The first gap of the optical superlattice 4 cos 2x − 5 cos 6x − 6 cos 10x

An atom on the infinite line has H = −d²/dx² + V with V = 4 cos 2x − 5 cos 6x − 6 cos 10x, of period π, in recoil units. Bound the gap between bands 1 and 2.

Bounds are rounded outwards (lower ones down, upper ones up). Percentages, and bounds on the gap for this V, come from the printed numbers.

V is even, so by Floquet theory gap n lies between the levels aₙ and bₙ that grow out of cos nx and sin nx. Here they are a₁ and b₁, of antiperiod π. Subdividing the period proves V ≥ v = −11.3, against −15 from the amplitudes alone.

a₁ is the lowest level among cos x, cos 3x, cos 5x, …, where
V cos x = 2 cos x + 2 cos 3x − 2.5 cos 5x − 2.5 cos 7x − 3 cos 9x − 3 cos 11x
V cos 3x = 2 cos x − 2.5 cos 3x + 2 cos 5x − 3 cos 7x − 2.5 cos 9x − 3 cos 13x
V cos 5x = −2.5 cos x + 2 cos 3x − 3 cos 5x + 2 cos 7x − 2.5 cos 11x − 3 cos 15x
V cos 7x = −2.5 cos x − 3 cos 3x + 2 cos 5x + 2 cos 9x − 2.5 cos 13x − 3 cos 17x
Twice the mean of f(H − E)g, for f and g up to cos 7x, is the matrix

  [3 − E, 2, −2.5, −2.5]
  [2, 6.5 − E, 2, −3]
  [−2.5, 2, 22 − E, 2]
  [−2.5, −3, 2, 49 − E]

At E = 1.61 its pivots in Gaussian elimination (exact in sign) are 1.39, 2.01, 0.325 and −10.4. As one is negative, min–max gives a₁ < 1.61. On the omitted waves H − E ≥ q² + v − E, where q ≥ 9 is the wave number. So the Schur complement is at least the matrix minus Σ uuᵀ/(q² + v − E), with u each wave's column of couplings. For the lower bound take E = 1.47:

omitted | u | denominator
cos 9x | (−3, −2.5, 0, 2) | 81 − 11.3 − 1.47 = 68.23
cos 11x | (−3, 0, −2.5, 0) | 121 − 11.3 − 1.47 = 108.23
cos 13x | (0, −3, 0, −2.5) | 169 − 11.3 − 1.47 = 156.23
cos 15x | (0, 0, −3, 0) | 225 − 11.3 − 1.47 = 212.23
cos 17x | (0, 0, 0, −3) | 289 − 11.3 − 1.47 = 276.23

The entries that change are
(1, 1): 1.53 − 9/68.23 − 9/108.23 ≈ 1.31494
(1, 2): 2 − 7.5/68.23 ≈ 1.89008
(1, 3): −2.5 − 7.5/108.23 ≈ −2.56930
(1, 4): −2.5 + 6/68.23 ≈ −2.41206
(2, 2): 5.03 − 6.25/68.23 − 9/156.23 ≈ 4.88079
(2, 4): −3 + 5/68.23 − 7.5/156.23 ≈ −2.97472
(3, 3): 20.53 − 6.25/108.23 − 9/212.23 ≈ 20.42985
(4, 4): 47.53 − 4/68.23 − 6.25/156.23 − 9/276.23 ≈ 47.39879

The pivots become 1.31, 2.16, 0.432 and 5.69. As none is negative, a₁ ≥ 1.47.

b₁ is the lowest level among sin x, sin 3x, sin 5x, …, where
V sin x = −2 sin x + 2 sin 3x + 2.5 sin 5x − 2.5 sin 7x + 3 sin 9x − 3 sin 11x
V sin 3x = 2 sin x + 2.5 sin 3x + 2 sin 5x + 3 sin 7x − 2.5 sin 9x − 3 sin 13x
V sin 5x = 2.5 sin x + 2 sin 3x + 3 sin 5x + 2 sin 7x − 2.5 sin 11x − 3 sin 15x
V sin 7x = −2.5 sin x + 3 sin 3x + 2 sin 5x + 2 sin 9x − 2.5 sin 13x − 3 sin 17x
Up to sin 7x the matrix is

  [−1 − E, 2, 2.5, −2.5]
  [2, 11.5 − E, 2, 3]
  [2.5, 2, 28 − E, 2]
  [−2.5, 3, 2, 49 − E]

At E = −1.65 its pivots are 0.650, 7.00, 15.4 and −2.10. As one is negative, b₁ < −1.65. For the lower bound take E = −1.9:

omitted | u | denominator
sin 9x | (3, −2.5, 0, 2) | 81 − 11.3 + 1.9 = 71.6
sin 11x | (−3, 0, −2.5, 0) | 121 − 11.3 + 1.9 = 111.6
sin 13x | (0, −3, 0, −2.5) | 169 − 11.3 + 1.9 = 159.6
sin 15x | (0, 0, −3, 0) | 225 − 11.3 + 1.9 = 215.6
sin 17x | (0, 0, 0, −3) | 289 − 11.3 + 1.9 = 279.6

The entries that change are
(1, 1): 0.9 − 9/71.6 − 9/111.6 ≈ 0.69366
(1, 2): 2 + 7.5/71.6 ≈ 2.10475
(1, 3): 2.5 − 7.5/111.6 ≈ 2.43280
(1, 4): −2.5 − 6/71.6 ≈ −2.58380
(2, 2): 13.4 − 6.25/71.6 − 9/159.6 ≈ 13.25632
(2, 4): 3 + 5/71.6 − 7.5/159.6 ≈ 3.02284
(3, 3): 29.9 − 6.25/111.6 − 9/215.6 ≈ 29.80225
(4, 4): 50.9 − 4/71.6 − 6.25/159.6 − 9/279.6 ≈ 50.77278

The pivots become 0.694, 6.87, 17.1 and 1.51. As none is negative, b₁ ≥ −1.9.

So 3.12 ≤ a₁ − b₁ ≤ 3.51. With other numbers of waves in each sector:

waves | b₁ | a₁ | uncertainty/gap | time
1 | [−4.1, −0.9] | [−3.1, 3.1] | 280% | 3 ms
2 | [−2.07, −1.31] | [1.17, 2.10] | 50% | 2 ms
3 | [−1.94, −1.47] | [1.46, 1.62] | 19% | 4 ms
4 | [−1.90, −1.65] | [1.47, 1.61] | 12% | 7 ms
5 | [−1.876, −1.801] | [1.479, 1.575] | 5.1% | 4 ms
6 | [−1.8693, −1.8676] | [1.486, 1.498] | 0.41% | 2 ms
7 | [−1.86921, −1.86844] | [1.4870, 1.4884] | 0.065% | 2 ms
8 | [−1.86919, −1.86890] | [1.487083, 1.487144] | 0.010% | 3 ms
9 | [−1.869181, −1.869119] | [1.487085, 1.487108] | 0.0025% | 2 ms
10 | [−1.869180, −1.869168] | [1.487085, 1.487103] | 0.00089% | 2 ms

The gap therefore lies in [3.356253, 3.356283].

A band's Wannier function is centred on x = 0 if its two edges have the same parity, and on π/2 otherwise (Kohn, Zak). Certified with up to 24 waves, and rounded outwards:

band | bottom | top | centre
1 | a₀ ≥ −2.00 | b₁ ≤ −1.86 | π/2
2 | a₁ ≥ 1.48 | b₂ ≤ 2.35 | π/2
3 | a₂ ≥ 4.87 | a₃ ≤ 6.80 | 0

Changing one amplitude:

amplitude of cos 10x | a₁ − b₁
6 | [3.02, 3.03]
0 | [3.20, 3.21]
−3 | [3.28, 3.29]
−6 | [3.35, 3.36]
−12 | [3.46, 3.47]
−18 | [3.54, 3.55]